How the window between the bounds grows with the basis

Example 1: ScS⁺ at 2.10 Å (singlet)

ScS⁺, with its nuclei 2.10 Å apart along z. We keep 8 electrons in the localized RHF orbitals of each of several basis sets, and freeze 28 core electrons.

In each case H is the Hamiltonian in those orbitals, defined by its integrals rounded to doubles, and E₀ is its lowest singlet energy, in that finite basis and not the continuum. Energies are in millihartree, measured from that case's Hartree–Fock energy as printed. Hartree–Fock means the solution that our iterations reach, which need not be the lowest. Bounds are proved, rounding errors included, and other numbers are only computed. The bounds are rounded outwards, and the windows between them come from the printed numbers, as do percentages. A solve can stop short of its optimum, usually by under 0.1 millihartree, so two solves of the same program can differ slightly.

A lower bound L comes from a semidefinite program that writes H − L as a sum of squares, plus terms that vanish at this electron number and spin. The P, Q and G conditions supply the squares O†O in which O is a sum of terms a_p a_q (P), of terms a†_p a†_q (Q), or of terms a†_p a_q and a constant (G). The T2′ condition supplies (C + u)†(C + u) + (C + v)(C + v)†, whose three-body parts cancel. Here C is a sum of cubic terms a†_p a_q a_r, and u and v are sums of single annihilators. We use the doublet part of T2′, in which C has spin ½ and is a sum of terms E_pq a_r, where E_pq = a†_p↑ a_q↑ + a†_p↓ a_q↓. The dual program minimizes the energy over one- and two-electron density matrices that give the vanishing terms a zero mean and no allowed square a negative one. No real state need have these relaxed density matrices. A square's mean is a quadratic form in its coefficients, so each condition says that this form's matrix has no negative eigenvalue. To write it, we normal-order the terms with respect to Hartree–Fock, and count distinct products of spin-orbital operators as orthonormal.

In the tables of lower bounds, each row adds its own conditions to P, Q and G. Some rows restrict the index triples pqr of C, but not u and v. Occupied means filled in Hartree–Fock, and outer orbitals are the empty ones beyond the valence shells. Before the bound comes the lowest eigenvalue of the added matrix at the relaxed density matrices of P, Q and G, in thousandths. A negative eigenvalue is a violation, and any above −0.05 is shown as 0.

Upper bounds come from selected-CI trial states of up to about 2 million determinants. For each state we try two or more choices of orbitals and starting point, suggested by a rough solve with T2′ in full, and keep the most promising. The number in brackets after each upper bound is the state's second-order perturbation correction, which estimates how far the bound is from the truth, unless the search has missed a lower state. Where a second-order correction has too many terms to sum, we estimate it from a random sample of them. After the rough solve, each solve starts near the trial state's density matrices or from an earlier solution, so a relaxed value that hardly affects the lower bound can stay too close to the trial state's. To gauge the correlation, we look at some of the strongest pair excitations, which move both electrons of a filled orbital i to an empty one a. Each couples to Hartree–Fock by K = (ia|ia) and lies Δ above it, so mixing in that one alone changes the energy by Δ/2 − √(Δ²/4 + K²).

6-31G has 26 orbitals. They are 4 filled, 6 empty valence and 16 outer, and the Hartree–Fock energy is −1156.96326 hartree.
Pair excitations: πy(Sc–S) → πy*(Sc–S) has K = 81 and Δ = 599, which give −10.8; σ(Sc–S) → σ*(Sc–S) has K = 74 and Δ = 1011, which give −5.4.
The trial state has 0.301 electrons in the empty orbitals, and gives E₀ ≤ −137.42 (−0.01).
conditions | T2′ triples | lowest eigenvalue | E₀ ≥ | window | electrons in empty orbitals
P, Q and G alone | 0 | – | −154.15 | 16.73 | 0.358
T2′ with q and r occupied | 416 | −4.5 | −149.57 | 12.15 | 0.358
T2′ with q or r occupied | 4992 | −7.7 | −141.37 | 3.95 | 0.327
T2′ with at most one outer index | 5800 | −9.7 | −141.44 | 4.02 | 0.323
T2′ in full | 17576 | −13.7 | −138.33 | 0.91 | 0.310

def2-SVP has 35 orbitals. They are 4 filled, 6 empty valence and 25 outer, and the Hartree–Fock energy is −1156.83684 hartree.
Pair excitations: πy(Sc–S) → πy*(Sc–S) has K = 77 and Δ = 597, which give −9.8; σ(Sc–S) → σ*(Sc–S) has K = 75 and Δ = 981, which give −5.7.
The trial state has 0.373 electrons in the empty orbitals, and gives E₀ ≤ −221.45 (−0.08).
conditions | T2′ triples | lowest eigenvalue | E₀ ≥ | window | electrons in empty orbitals
P, Q and G alone | 0 | – | −267.63 | 46.18 | 0.487
T2′ with q and r occupied | 560 | −6.7 | −253.38 | 31.93 | 0.484
T2′ with q or r occupied | 9240 | −15.8 | −231.03 | 9.58 | 0.422
T2′ with at most one outer index | 8500 | −21.0 | −234.86 | 13.41 | 0.423
T2′ in full | 42875 | −31.9 | −223.87 | 2.42 | 0.391

6-31G** has 38 orbitals. They are 4 filled, 6 empty valence and 28 outer, and the Hartree–Fock energy is −1156.98442 hartree.
Pair excitations: πy(Sc–S) → πy*(Sc–S) has K = 78 and Δ = 610, which give −9.8; σ(Sc–S) → σ*(Sc–S) has K = 74 and Δ = 998, which give −5.5.
The trial state has 0.363 electrons in the empty orbitals, and gives E₀ ≤ −211.28 (−0.08).
conditions | T2′ triples | lowest eigenvalue | E₀ ≥ | window | electrons in empty orbitals
P, Q and G alone | 0 | – | −255.05 | 43.77 | 0.469
T2′ with q and r occupied | 608 | −5.6 | −241.53 | 30.25 | 0.468
T2′ with q or r occupied | 10944 | −14.3 | −220.16 | 8.88 | 0.408
T2′ with at most one outer index | 9400 | −18.9 | −224.29 | 13.01 | 0.412
T2′ in full | 54872 | −29.9 | −213.52 | 2.24 | 0.379

def2-TZVP has 68 orbitals. They are 4 filled, 6 empty valence and 58 outer, and the Hartree–Fock energy is −1157.07024 hartree.
Pair excitations: πy(Sc–S) → πy*(Sc–S) has K = 73 and Δ = 614, which give −8.6; σ(Sc–S) → σ*(Sc–S) has K = 74 and Δ = 984, which give −5.5.
The trial state has 0.408 electrons in the empty orbitals, and gives E₀ ≤ −266.44 (−1.2).
conditions | T2′ triples | lowest eigenvalue | E₀ ≥ | window | electrons in empty orbitals
P, Q and G alone | 0 | – | −310.88 | 44.44 | 0.528
T2′ with q and r occupied | 1088 | −6.2 | −302.82 | 36.38 | 0.529
T2′ with q or r occupied | 35904 | −18.1 | −279.57 | 13.13 | 0.470
T2′ with at most one outer index | 18400 | −20.8 | −288.68 | 22.24 | 0.483
T2′ in full | 314432 | −31.3 | −270.03 | 3.59 | 0.431

aug-cc-pVDZ has 72 orbitals. They are 4 filled, 6 empty valence and 62 outer, and the Hartree–Fock energy is −1157.07963 hartree.
Pair excitations: πy(Sc–S) → πy*(Sc–S) has K = 74 and Δ = 607, which give −8.9; σ(Sc–S) → σ*(Sc–S) has K = 74 and Δ = 985, which give −5.5.
The trial state has 0.387 electrons in the empty orbitals, and gives E₀ ≤ −231.33 (−0.37).
conditions | T2′ triples | lowest eigenvalue | E₀ ≥ | window | electrons in empty orbitals
P, Q and G alone | 0 | – | −277.08 | 45.75 | 0.506
T2′ with q and r occupied | 1152 | −6.7 | −264.18 | 32.85 | 0.504
T2′ with q or r occupied | 40320 | −17.2 | −241.77 | 10.44 | 0.440
T2′ with at most one outer index | 19600 | −21.7 | −246.77 | 15.44 | 0.446
T2′ in full | 373248 | −33.2 | −234.06 | 2.73 | 0.406

Last, some of the windows as shares of the correlation energy, which we estimate as the trial energy plus its second-order correction. The Hartree–Fock solution that we measure it from is the one that our iterations reach, and need not be the lowest.
basis | electrons | orbitals | correlation energy | P, Q and G alone | T2′ with q or r occupied | T2′ in full
6-31G | 8 | 26 | −137.43 | 12% | 2.9% | 0.7%
def2-SVP | 8 | 35 | −221.53 | 21% | 4.3% | 1.1%
6-31G** | 8 | 38 | −211.36 | 21% | 4.2% | 1.1%
def2-TZVP | 8 | 68 | −267.64 | 17% | 4.9% | 1.3%
aug-cc-pVDZ | 8 | 72 | −231.70 | 20% | 4.5% | 1.2%
By that estimate, most of the narrowest window is due to the lower bound in every case.

Example 2: disulfane with its H3–S1–S2–H4 dihedral at 180°

The definitions and methods carry over from above, with every symbol now referring to this example.

Disulfane (H₂S₂, SMILES SS, with its heavy atoms numbered from the left), turned about its S1–S2 bond so that the dihedral H3–S1–S2–H4 is 180° (from 96°). Its nuclei are fixed at these points, in Å:
S1 −0.095 1.018 0
S2 0.095 −1.018 0
H3 1.209 1.33 0
H4 −1.209 −1.33 0
We keep 14 electrons in the localized RHF orbitals of each of several basis sets, and freeze 20 core electrons.

Energies are in millihartree, measured from that case's Hartree–Fock energy as printed.

STO-3G has 10 orbitals. They are 7 filled and 3 empty valence, and the Hartree–Fock energy is −787.48381 hartree.
Pair excitations: σ(S1–H3) → σ*(S1–H3) has K = 149 and Δ = 1444, which give −15.2; σ(S1–S2) → σ*(S1–S2) has K = 123 and Δ = 1209, which give −12.4.
The trial state has 0.112 electrons in the empty orbitals, and gives E₀ ≤ −67.73 (0.00).
conditions | T2′ triples | lowest eigenvalue | E₀ ≥ | window | electrons in empty orbitals
P, Q and G alone | 0 | – | −73.85 | 6.12 | 0.126
T2′ with a repeated index | 280 | −5.7 | −71.90 | 4.17 | 0.122
T2′ with q and r occupied | 490 | −3.6 | −71.61 | 3.88 | 0.125
T2′ with at least two indices occupied | 784 | −6.2 | −69.47 | 1.74 | 0.120
T2′ with at least one index occupied | 973 | −7.9 | −67.97 | 0.24 | 0.113
T2′ in full | 1000 | −8.6 | −67.87 | 0.14 | 0.113

3-21G has 20 orbitals. They are 7 filled, 3 empty valence and 10 outer, and the Hartree–Fock energy is −792.23219 hartree.
Pair excitations: σ(S2–H4) → σ*(S2–H4) has K = 141 and Δ = 1382, which give −14.2; σ(S1–S2) → σ*(S1–S2) has K = 111 and Δ = 1105, which give −11.0.
The trial state has 0.174 electrons in the empty orbitals, and gives E₀ ≤ −136.10 (−0.05).
conditions | T2′ triples | lowest eigenvalue | E₀ ≥ | window | electrons in empty orbitals
P, Q and G alone | 0 | – | −174.80 | 38.70 | 0.244
T2′ with a repeated index | 1160 | −7.0 | −168.30 | 32.20 | 0.237
T2′ with q and r occupied | 980 | −12.6 | −161.66 | 25.56 | 0.257
T2′ with at least two indices occupied | 2254 | −16.7 | −153.69 | 17.59 | 0.240
T2′ with at least one index occupied | 5803 | −20.6 | −137.96 | 1.86 | 0.183
T2′ in full | 8000 | −21.4 | −136.98 | 0.88 | 0.178

6-31+G has 28 orbitals. They are 7 filled, 3 empty valence and 18 outer, and the Hartree–Fock energy is −796.07915 hartree.
Pair excitations: σ(S1–H3) → σ*(S1–H3) has K = 140 and Δ = 1388, which give −14.0; σ(S1–S2) → σ*(S1–S2) has K = 111 and Δ = 1103, which give −11.1.
The trial state has 0.179 electrons in the empty orbitals, and gives E₀ ≤ −131.52 (−0.14).
conditions | T2′ triples | lowest eigenvalue | E₀ ≥ | window | electrons in empty orbitals
P, Q and G alone | 0 | – | −169.46 | 37.94 | 0.257
T2′ with a repeated index | 2296 | −7.0 | −163.88 | 32.36 | 0.252
T2′ with q and r occupied | 1372 | −14.4 | −157.39 | 25.87 | 0.273
T2′ with at least two indices occupied | 3430 | −18.9 | −149.70 | 18.18 | 0.254
T2′ with at least one index occupied | 12691 | −21.2 | −133.52 | 2.00 | 0.190
T2′ in full | 21952 | −23.3 | −132.51 | 0.99 | 0.184

6-31G* has 30 orbitals. They are 7 filled, 3 empty valence and 20 outer, and the Hartree–Fock energy is −796.15924 hartree.
Pair excitations: σ(S2–H4) → σ*(S2–H4) has K = 134 and Δ = 1402, which give −12.7; σ(S1–S2) → σ*(S1–S2) has K = 105 and Δ = 1160, which give −9.4.
The trial state has 0.286 electrons in the empty orbitals, and gives E₀ ≤ −274.83 (−2.5).
conditions | T2′ triples | lowest eigenvalue | E₀ ≥ | window | electrons in empty orbitals
P, Q and G alone | 0 | – | −376.77 | 101.94 | 0.470
T2′ with a repeated index | 2640 | −11.1 | −366.48 | 91.65 | 0.448
T2′ with q and r occupied | 1470 | −14.0 | −344.37 | 69.54 | 0.492
T2′ with at least two indices occupied | 3724 | −20.4 | −331.64 | 56.81 | 0.464
T2′ with at least one index occupied | 14833 | −43.4 | −284.56 | 9.73 | 0.331
T2′ in full | 27000 | −44.3 | −280.41 | 5.58 | 0.310

cc-pVDZ has 36 orbitals. They are 7 filled, 3 empty valence and 26 outer, and the Hartree–Fock energy is −796.21182 hartree.
Pair excitations: σ(S2–H4) → σ*(S2–H4) has K = 129 and Δ = 1387, which give −11.9; σ(S1–S2) → σ*(S1–S2) has K = 103 and Δ = 1156, which give −9.1.
The trial state has 0.306 electrons in the empty orbitals, and gives E₀ ≤ −305.53 (−4.5).
conditions | T2′ triples | lowest eigenvalue | E₀ ≥ | window | electrons in empty orbitals
P, Q and G alone | 0 | – | −414.79 | 109.26 | 0.506
T2′ with a repeated index | 3816 | −10.6 | −405.69 | 100.16 | 0.483
T2′ with q and r occupied | 1764 | −15.7 | −381.49 | 75.96 | 0.526
T2′ with at least two indices occupied | 4606 | −20.8 | −368.83 | 63.30 | 0.500
T2′ with at least one index occupied | 22267 | −47.6 | −318.23 | 12.70 | 0.360
T2′ in full | 46656 | −48.6 | −313.47 | 7.94 | 0.337

6-311G has 38 orbitals. They are 7 filled, 3 empty valence and 28 outer, and the Hartree–Fock energy is −796.13027 hartree.
Pair excitations: σ(S2–H4) → σ*(S2–H4) has K = 140 and Δ = 1383, which give −14.0; σ(S1–S2) → σ*(S1–S2) has K = 109 and Δ = 1108, which give −10.6.
The trial state has 0.177 electrons in the empty orbitals, and gives E₀ ≤ −141.38 (−0.38).
conditions | T2′ triples | lowest eigenvalue | E₀ ≥ | window | electrons in empty orbitals
P, Q and G alone | 0 | – | −181.08 | 39.70 | 0.256
T2′ with a repeated index | 4256 | −6.8 | −175.28 | 33.90 | 0.249
T2′ with q and r occupied | 1862 | −13.2 | −169.12 | 27.74 | 0.272
T2′ with at least two indices occupied | 4900 | −17.5 | −161.69 | 20.31 | 0.254
T2′ with at least one index occupied | 25081 | −20.8 | −144.04 | 2.66 | 0.190
T2′ in full | 54872 | −21.9 | −142.57 | 1.19 | 0.183

Last, some of the windows as shares of the correlation energy, which we estimate as the trial energy plus its second-order correction. The Hartree–Fock solution that we measure it from is the one that our iterations reach, and need not be the lowest.
basis | electrons | orbitals | correlation energy | P, Q and G alone | T2′ with at least two indices occupied | T2′ in full
STO-3G | 14 | 10 | −67.73 | 9.0% | 2.6% | 0.2%
3-21G | 14 | 20 | −136.15 | 28% | 13% | 0.6%
6-31+G | 14 | 28 | −131.66 | 29% | 14% | 0.8%
6-31G* | 14 | 30 | −277.33 | 37% | 20% | 2.0%
cc-pVDZ | 14 | 36 | −310.03 | 35% | 20% | 2.6%
6-311G | 14 | 38 | −141.76 | 28% | 14% | 0.8%
By that estimate, most of the narrowest window is due to the lower bound for STO-3G, 3-21G, 6-31+G, 6-31G* and 6-311G, and to the trial state for cc-pVDZ.

Example 3: GeCl⁺ at 2.02 Å (singlet)

The definitions and methods carry over from above, with every symbol now referring to this example.

GeCl⁺, with its nuclei 2.02 Å apart along z. We keep 10 electrons in the localized RHF orbitals of each of several basis sets, and freeze 38 core electrons.

Energies are in millihartree, measured from that case's Hartree–Fock energy as printed.

cc-pVDZ has 26 orbitals. They are 5 filled, 3 empty valence and 18 outer, and the Hartree–Fock energy is −2534.59504 hartree.
Pair excitations: s(Ge) → px(Ge) has K = 74 and Δ = 638, which give −8.5; σ(Ge–Cl) → σ*(Ge–Cl) has K = 77 and Δ = 1564, which give −3.8.
The trial state has 0.272 electrons in the empty orbitals, and gives E₀ ≤ −219.70 (−0.31).
conditions | T2′ triples | lowest eigenvalue | E₀ ≥ | window | electrons in empty orbitals
P, Q and G alone | 0 | – | −279.88 | 60.18 | 0.380
T2′ with at least two indices occupied | 1700 | −15.7 | −250.62 | 30.92 | 0.375
T2′ with q or r occupied | 6110 | −17.2 | −231.05 | 11.35 | 0.320
T2′ with at least one index occupied | 8315 | −40.5 | −225.09 | 5.39 | 0.300
T2′ with no outer index | 512 | −23.2 | −277.33 | 57.63 | 0.373
T2′ in full | 17576 | −40.8 | −222.03 | 2.33 | 0.285

6-31G* has 31 orbitals. They are 5 filled, 3 empty valence and 23 outer, and the Hartree–Fock energy is −2534.31312 hartree.
Pair excitations: s(Ge) → px(Ge) has K = 74 and Δ = 636, which give −8.5; σ(Ge–Cl) → σ*(Ge–Cl) has K = 77 and Δ = 1561, which give −3.8.
The trial state has 0.270 electrons in the empty orbitals, and gives E₀ ≤ −214.24 (−0.31).
conditions | T2′ triples | lowest eigenvalue | E₀ ≥ | window | electrons in empty orbitals
P, Q and G alone | 0 | – | −274.94 | 60.70 | 0.377
T2′ with at least two indices occupied | 2075 | −15.4 | −246.16 | 31.92 | 0.374
T2′ with q or r occupied | 8835 | −16.9 | −225.75 | 11.51 | 0.318
T2′ with at least one index occupied | 12215 | −40.4 | −219.76 | 5.52 | 0.298
T2′ with no outer index | 512 | −23.3 | −272.27 | 58.03 | 0.370
T2′ in full | 29791 | −40.8 | −216.53 | 2.29 | 0.283

6-311G has 41 orbitals. They are 5 filled, 3 empty valence and 33 outer, and the Hartree–Fock energy is −2534.53306 hartree.
Pair excitations: s(Ge) → px(Ge) has K = 74 and Δ = 636, which give −8.5; σ(Ge–Cl) → σ*(Ge–Cl) has K = 79 and Δ = 1544, which give −4.0.
The trial state has 0.183 electrons in the empty orbitals, and gives E₀ ≤ −116.09 (−0.03).
conditions | T2′ triples | lowest eigenvalue | E₀ ≥ | window | electrons in empty orbitals
P, Q and G alone | 0 | – | −139.30 | 23.21 | 0.233
T2′ with at least two indices occupied | 2825 | −11.0 | −129.18 | 13.09 | 0.234
T2′ with q or r occupied | 15785 | −12.0 | −121.81 | 5.72 | 0.209
T2′ with at least one index occupied | 22265 | −27.2 | −118.26 | 2.17 | 0.195
T2′ with no outer index | 512 | −16.4 | −136.78 | 20.69 | 0.225
T2′ in full | 68921 | −27.3 | −116.88 | 0.79 | 0.189

cc-pVTZ has 58 orbitals. They are 5 filled, 3 empty valence and 50 outer, and the Hartree–Fock energy is −2534.68696 hartree.
Pair excitations: s(Ge) → px(Ge) has K = 74 and Δ = 634, which give −8.5; σ(Ge–Cl) → σ*(Ge–Cl) has K = 76 and Δ = 1571, which give −3.7.
The trial state has 0.307 electrons in the empty orbitals, and gives E₀ ≤ −285.69 (−3.2).
conditions | T2′ triples | lowest eigenvalue | E₀ ≥ | window | electrons in empty orbitals
P, Q and G alone | 0 | – | −348.76 | 63.07 | 0.421
T2′ with at least two indices occupied | 4100 | −16.2 | −328.85 | 43.16 | 0.429
T2′ with q or r occupied | 32190 | −17.8 | −302.78 | 17.09 | 0.374
T2′ with at least one index occupied | 46235 | −41.0 | −296.15 | 10.46 | 0.354
T2′ with no outer index | 512 | −23.6 | −347.12 | 61.43 | 0.416
T2′ in full | 195112 | −41.4 | −290.89 | 5.20 | 0.331

def2-TZVP has 66 orbitals. They are 5 filled, 3 empty valence and 58 outer, and the Hartree–Fock energy is −2534.63965 hartree.
Pair excitations: s(Ge) → px(Ge) has K = 74 and Δ = 634, which give −8.5; px(Cl) → outer dxy(Cl) has K = 77 and Δ = 1588, which give −3.7.
The trial state has 0.311 electrons in the empty orbitals, and gives E₀ ≤ −284.41 (−4.0).
conditions | T2′ triples | lowest eigenvalue | E₀ ≥ | window | electrons in empty orbitals
P, Q and G alone | 0 | – | −347.90 | 63.49 | 0.429
T2′ with at least two indices occupied | 4700 | −16.6 | −328.32 | 43.91 | 0.437
T2′ with q or r occupied | 41910 | −18.1 | −302.24 | 17.83 | 0.381
T2′ with at least one index occupied | 60515 | −40.9 | −295.46 | 11.05 | 0.360
T2′ with no outer index | 512 | −23.2 | −346.23 | 61.82 | 0.423
T2′ in full | 287496 | −41.4 | −289.82 | 5.41 | 0.336

aug-cc-pVTZ has 90 orbitals. They are 5 filled, 3 empty valence and 82 outer, and the Hartree–Fock energy is −2534.68756 hartree.
Pair excitations: s(Ge) → px(Ge) has K = 74 and Δ = 634, which give −8.5; σ(Ge–Cl) → σ*(Ge–Cl) has K = 76 and Δ = 1572, which give −3.7.
The trial state has 0.309 electrons in the empty orbitals, and gives E₀ ≤ −289.45 (−4.3).
conditions | T2′ triples | lowest eigenvalue | E₀ ≥ | window | electrons in empty orbitals
P, Q and G alone | 0 | – | −353.26 | 63.81 | 0.426
T2′ with at least two indices occupied | 6500 | −16.3 | −333.68 | 44.23 | 0.434
T2′ with q or r occupied | 78750 | −17.9 | −307.63 | 18.18 | 0.379
T2′ with at least one index occupied | 114875 | −40.6 | −301.02 | 11.57 | 0.358
T2′ with no outer index | 512 | −22.9 | −351.68 | 62.23 | 0.420
T2′ in full | 729000 | −41.0 | −295.51 | 6.06 | 0.335

Last, some of the windows as shares of the correlation energy, which we estimate as the trial energy plus its second-order correction. The Hartree–Fock solution that we measure it from is the one that our iterations reach, and need not be the lowest.
basis | electrons | orbitals | correlation energy | P, Q and G alone | T2′ with at least one index occupied | T2′ in full
cc-pVDZ | 10 | 26 | −220.01 | 27% | 2.4% | 1.1%
6-31G* | 10 | 31 | −214.55 | 28% | 2.6% | 1.1%
6-311G | 10 | 41 | −116.12 | 20% | 1.9% | 0.7%
cc-pVTZ | 10 | 58 | −288.89 | 22% | 3.6% | 1.8%
def2-TZVP | 10 | 66 | −288.41 | 22% | 3.8% | 1.9%
aug-cc-pVTZ | 10 | 90 | −293.75 | 22% | 3.9% | 2.1%
By that estimate, most of the narrowest window is due to the lower bound for cc-pVDZ, 6-31G* and 6-311G, and to the trial state for cc-pVTZ, def2-TZVP and aug-cc-pVTZ.